Partition function of an Ising antiferromagnet on the complete bipartite graph K(4,6)

Spins σ = ±1 on sites a to j have H = −ΣJσσ′ over 24 bonds.
J = −1: ae, af, ag, ah, ai, aj, be, bf, bg, bh, bi, bj, ce, cf, cg, ch, ci, cj, de, df, dg, dh, di, dj
Bound ln Z at kT = 3.

Bounds are rounded outwards (lower ones down, upper ones up), and the gaps between them come from the printed numbers.

As a trial state, keep only the tree ah, ai, bh, ch, de, df, dg, dh, dj. Correlations multiply along it, with t = tanh(1/3) = 0.3215, so the other bonds' J⟨σσ⟩ are: ae via hd, t³; af via hd, t³; ag via hd, t³; aj via hd, t³; be via hd, t³; bf via hd, t³; bg via hd, t³; bi via ha, t³; bj via hd, t³; ce via hd, t³; cf via hd, t³; cg via hd, t³; ci via ha, t³; cj via hd, t³; di via ha, t³. Gibbs–Bogoliubov adds (15t³)/T to 10 ln 2 + 9 ln cosh(1/3), so ln Z ≥ 7.588. Retuning the tree's correlations gives 9.095, with dh moving most, to −0.999.

If a random tree contains each bond with probability ρ, then H is the mean of tree models with couplings J/ρ, and convexity bounds ln Z from above. With the three trees
af, ah, ai, bi, cg, cj, de, di, dj
ag, aj, be, bf, bg, ch, ci, cj, dh
ae, bh, bj, ce, cf, ch, df, dg, di
equally likely, ln Z ≤ 10 ln 2 + 7 ln cosh(1) + 2 ln cosh(1/2) ≤ 10.209. Over all 221,184 spanning trees, ρ is the effective resistance: 3/8 on every bond. That gives 10.099.

Any n sites can hold Σρ ≤ n − 1, and within that limit the best ρ evens out |J|/ρ. The densest part is the whole graph, with Σ|J| = 24 for nine tree bonds. So ln Z ≤ 10 ln 2 + 9 ln cosh(8/9) ≤ 10.099, whatever the signs.

Splitting Z by the relative signs of some spins merges them into one, which feels the sum of their fields. Each line bounds one branch's ln Z with its own best ρ, after any constant ΣJσσ′/T among the merged spins.
a = b: field −2e − 2f − 2g − 2h − 2i − 2j; 9 ln 2 + 8 ln cosh(1) ≤ 9.7086
a = −b: field 0; 9 ln 2 + 7 ln cosh(4/7) ≤ 7.3240
a = b = c: field −3e − 3f − 3g − 3h − 3i − 3j; 8 ln 2 + 7 ln cosh(8/7) ≤ 9.372
a = b = −c: field −e − f − g − h − i − j; 8 ln 2 + 7 ln cosh(4/7) ≤ 6.631
a = −b = c: field −e − f − g − h − i − j; 8 ln 2 + 7 ln cosh(4/7) ≤ 6.631
a = −b = −c: field e + f + g + h + i + j; 8 ln 2 + 7 ln cosh(4/7) ≤ 6.631
a = b = c = d: field −4e − 4f − 4g − 4h − 4i − 4j; 7 ln 2 + 6 ln cosh(4/3) ≤ 9.097
a = b = c = −d: field −2e − 2f − 2g − 2h − 2i − 2j; 7 ln 2 + 6 ln cosh(2/3) ≤ 6.097
a = b = −c = d: field −2e − 2f − 2g − 2h − 2i − 2j; 7 ln 2 + 6 ln cosh(2/3) ≤ 6.097
a = b = −c = −d: field 0; 7 ln 2 ≤ 4.853
a = −b = c = d: field −2e − 2f − 2g − 2h − 2i − 2j; 7 ln 2 + 6 ln cosh(2/3) ≤ 6.097
a = −b = c = −d: field 0; 7 ln 2 ≤ 4.853
a = −b = −c = d: field 0; 7 ln 2 ≤ 4.853
a = −b = −c = −d: field 2e + 2f + 2g + 2h + 2i + 2j; 7 ln 2 + 6 ln cosh(2/3) ≤ 6.097
The table sums Z over the branches, giving each its own retuned tree for the lower bound. The spins are picked greedily for the upper bound, in an untimed search. Gaps are relative to ln Z − 10 ln 2, which by enumeration is 2.382.
spins merged | ln Z ≥ | ln Z ≤ | gap | time
ab | 9.244 | 9.797 | 23% | 0.08 s
abc | 9.275 | 9.549 | 12% | 0.1 s
abcd | 9.313 | 9.314 | 0.042% | 0.02 s

Of 90 rings of 4 bonds, none is frustrated. Enumeration gives the levels −24 (×2), −16 (×12), −12 (×8), −8 (×78), … and ln Z = 9.313. Bethe's choice ρ = 1 gives 8.241, which the bounds already show to be too low. At other temperatures, without branching, ln Z is bounded as follows.
T | tree ≥ | exact | reweighted ≤
12 | 6.96 | 7.02 | 7.16
6 | 7.07 | 7.34 | 7.80
3/2 | 16.71 | 16.72 | 16.95
3/4 | 32.69 | 32.69 | 32.71